Delsarte–Yudin bounds for 72 particles on the sphere S² with the Riesz repulsion 1/r⁵

N = 72 classical particles lie on the unit sphere in ℝ³, and r is the chord between two. The energy E sums 1/r⁵ over all 2556 pairs, and E₀ is its minimum.

Bounds are rounded outwards (lower ones down, upper ones up). Gaps come from the printed bounds.

With t = x·y = 1 − r²/2, a pair has f(t) = 1/(2 − 2t)^(5/2). The zonal polynomials of S² are P₁ = t, P₂ = (3t² − 1)/2, P₃ = (5t³ − 3t)/2, P₄ = (35t⁴ − 30t² + 3)/8, P₅ = (63t⁵ − 70t³ + 15t)/8, P₆ = (231t⁶ − 315t⁴ + 105t² − 5)/16, P₇ = (429t⁷ − 693t⁵ + 315t³ − 35t)/16, … By the addition theorem, each structure factor S_k = 1 + (1/36) Σ_pairs P_k(t) is a sum of squares. For h = Σ c_k P_k,
E = 2592 c₀ − 36 h(1) + Σ_pairs (f − h) + 36 Σ_(k≥1) c_k S_k,
so E₀ ≥ 2592 c₀ − 36 h(1) if h ≤ f and c₁, c₂, … ≥ 0.

Where should h touch f? The uniform moments are ⟨t^j⟩ = 0, 1/3, 0, 1/5, 0, 1/7, 0, 1/9, 0, … If S₁ to S_m vanished, a particle's 71 partners would have Σ t^j = 72⟨t^j⟩ − 1 = −1, 23, −1, 67/5, −1, 65/7, −1, 7, −1, … up to j = m. Rule m, the Gauss or Radau quadrature for these sums, puts w partners at each root t of a polynomial. As f's derivatives are nonnegative, its Hermite interpolant there is an h ≤ f. Each has c_k ≥ 0, and proves E₀ ≥ 36 Σ w f. The last column is the rule's own 1 + Σ w P_(m+1)(t), which no real configuration can make negative. The table skips some m, and its entries are calculated from the unrounded t and w.
m | polynomial | t (w) | f(t) | lower bound | S_(m+1)
1 | 71t + 1 | −0.014 (71) | 0.1707 | 436 | −34
2 | (t + 1)(35t − 11) | −1 (17.74), 11/35 (53.26) | 0.03125, 0.4540 | 890 | −38
3 | 34t² + t − 11 | −0.584 (35.46), 0.554 (35.54) | 0.05601, 1.333 | 1776 | −26
4 | (t + 1)(55t² − 20t − 11) | −1 (7.88), −0.301 (36.33), 0.665 (26.8) | 0.03125, 0.09158, 2.713 | 2745 | −27
7 | 490t⁴ + 35t³ − 405t² − 15t + 39 | −0.864 (12.28), −0.352 (23.04), 0.315 (23.07), 0.830 (12.61) | 0.03728, 0.08310, 0.4553, 14.79 | 7177 | −18
10 | (t + 1)(1617t⁵ − 525t⁴ − 1470t³ + 350t² + 245t − 25) | −1 (1.95), −0.808 (11.2), −0.407 (17.01), 0.094 (18.29), 0.564 (14.76), 0.882 (7.8) | 0.03125, 0.04021, 0.07525, 0.2266, 1.407, 36.85 | 11302 | −14
13 | degree 7 | −0.952 (4.38), −0.757 (9.48), −0.440 (12.99), −0.056 (14.33), 0.334 (13.36), 0.668 (10.38), 0.899 (6.08) | 0.03320, 0.04320, 0.07098, 0.1544, 0.4888, 2.784, 54.16 | 13255 | −5.7
14 | (t + 1)(715t⁷ − 1001t⁵ + 385t³ − 35t) | −1 (1), −0.900 (5.96), …, 0.363 (12.47), 0.677 (9.88), 0.900 (5.96) | 0.03125, 0.03554, …, 0.5461, 2.986, 55.56 | 13372 | 0
The rule for m = 15 is the same. Rule 14 has S₁₆ = 17, S₁₇ = 0, S₁₈ = −5.0, S₁₉ = 0, S₂₀ = −0.050.

For an explicit h of degree 7, round the nodes to −0.9, −0.9, −0.4, −0.4, 0.3, 0.3, 0.8, 0.8 (doubled where h is tangent). Calculated unrounded and shown to 4 decimals, f's divided differences are
order 0: 0.0355, 0.0355, 0.0762, 0.0762, 0.4312, 0.4312, 9.8821, 9.8821
order 1: 0.0467, 0.0814, 0.1361, 0.5071, 1.54, 18.9018, 123.5265
order 2: 0.0693, 0.1094, 0.53, 1.4756, 34.7237, 209.2493
order 3: 0.0802, 0.3505, 1.3508, 27.7067, 349.0512
order 4: 0.2252, 0.8336, 21.9633, 267.7871
order 5: 0.5071, 12.4292, 204.8532
order 6: 7.013, 113.1906
order 7: 62.4574
h = 0.0355 + 0.0467(t + 0.9) + 0.0693(t + 0.9)² + 0.0802(t + 0.9)²(t + 0.4) + 0.2252(t + 0.9)²(t + 0.4)² + 0.5071(t + 0.9)²(t + 0.4)²(t − 0.3) + 7.013(t + 0.9)²(t + 0.4)²(t − 0.3)² + 62.4574(t + 0.9)²(t + 0.4)²(t − 0.3)²(t − 0.8)
= −0.3318 + 0.8785t + 10.5404t² − 0.0874t³ − 56.2226t⁴ − 26.6888t⁵ + 81.9619t⁶ + 62.4574t⁷
= 3.646 + 10.2072 P₁ + 13.9292 P₂ + 14.6004 P₃ + 12.6957 P₄ + 9.4227 P₅ + 5.677 P₆ + 2.3294 P₇.
Here f − h = (t + 0.9)²(t + 0.4)²(t − 0.3)²(t − 0.8)² f⁽⁸⁾(ξ)/40320 ≥ 0, h(1) = 72.508 and E₀ ≥ 6840.

Rule 14 violates S₁₈ ≥ 0. Linear programs go further, with h ≤ f proved in interval arithmetic.
degree | k > 14 held at S_k ≈ 0 | nearest shells t (w) with w ≥ 0.01, uncertified | lower bound | next S_k ≤ −0.002 (k ≤ 38) | seconds
18 | 18 | 0.37 (12.13), 0.679 (9.79), 0.9 (5.94) | 13386 | S₁₉ = −4.3 | 0.1
19 | 17, 18, 19 | 0.377 (11.66), 0.68 (9.7), 0.9 (5.93) | 13396 | S₂₀ = −6.6 | 0.1
20 | 17, 18, 19, 20 | 0.402 (9.65), 0.682 (9.49), 0.9 (5.91) | 13414 | S₂₁ = −6.4 | 0.2
21 | 17, 18, 19, 20, 21 | 0.449 (6.01), 0.686 (9.16), 0.9 (5.88) | 13432 | S₂₂ = −6.9 | 0.2
38 | 17, 18, 19, 20, 21, 22, 23, 24, 25, 26, 29, 30, 33, 34, 35, 36, 37, 38 | 0.624 (5.3), 0.714 (5.31), 0.901 (5.79) | 13491 | – | 0.4

The best of 1000 numerical descents has, numerically, the point group I, 2 kinds of site (60 + 12) and the Delaunay coordinations 5 (×12), 6 (×60), with t from −1 to 0.911. Its verified energy gives 13491 ≤ E₀ ≤ 13737. Relative to the upper bound, the gap is 97% at degree 1, 94% at 2, 87% at 3, 80% at 4, 48% at 7, 18% at 10, 3.5% at 13, 2.7% at 14, 2.6% at 18, 2.5% at 19, 2.4% at 20, 2.2% at 21 and 1.8% at 38.

Of the remaining gap of 246, Σ (f − h) supplies 62.3% (all shares are uncertified, and from unrounded values). Here the trial's pairs are assigned to the relaxed optimum's nearest shell in t, for the first 7 of 17:
r | partners, relaxed | partners, trial | share of gap
0.445 | 5.79 | 5.83 | 59.0%
0.756 | 5.31 | 5.83 | 2.6%
0.867 | 5.30 | 5 | 0.4%
1.116 | 9.17 | 10 | 0.3%
1.245 | 4.55 | 4.17 | under 0.1%
1.415 | 7.75 | 5 | under 0.1%
1.468 | 3.53 | 6.67 | under 0.1%
The S_k supply 37.7%, with 7.7% from those that the next table leaves out. Forbidding P_k at degree 38 adds the last column to the relative gap. A 0 means zero within the solvers' tolerance.
k | c_k | relaxed S_k | trial S_k | share of gap | loss
1 | 36.3 | 0 | 0 | 0% | 97%
2 | 54.2 | 0 | 0 | 0% | 94%
10 | 22.0 | 0 | 0.021 | 6.9% | 20%
12 | 7.40 | 0 | 0.015 | 1.6% | 7.5%
13 | 3.23 | 0 | 0 | 0% | 3.6%
14 | 0.907 | 0 | 0 | 0% | 0.51%
15 | 0 | 4.5 | 6.9 | 0% | 0
16 | 0 | 8.9 | 5.0 | 0% | 0
17 | 0.430 | 0 | 0 | 0% | 0.24%
18 | 0.926 | 0 | 1.1 | 15.0% | 0.45%
21 | 1.23 | 0 | 0.36 | 6.5% | 0.35%

No slack term can exceed the gap, so a ground state has every r ≥ 0.29 (by interval bounds on the last f − h; the trial's least is 0.423) and S₁ ≤ 246/(36c₁) ≤ 0.19, or |Σx| ≤ 3.7.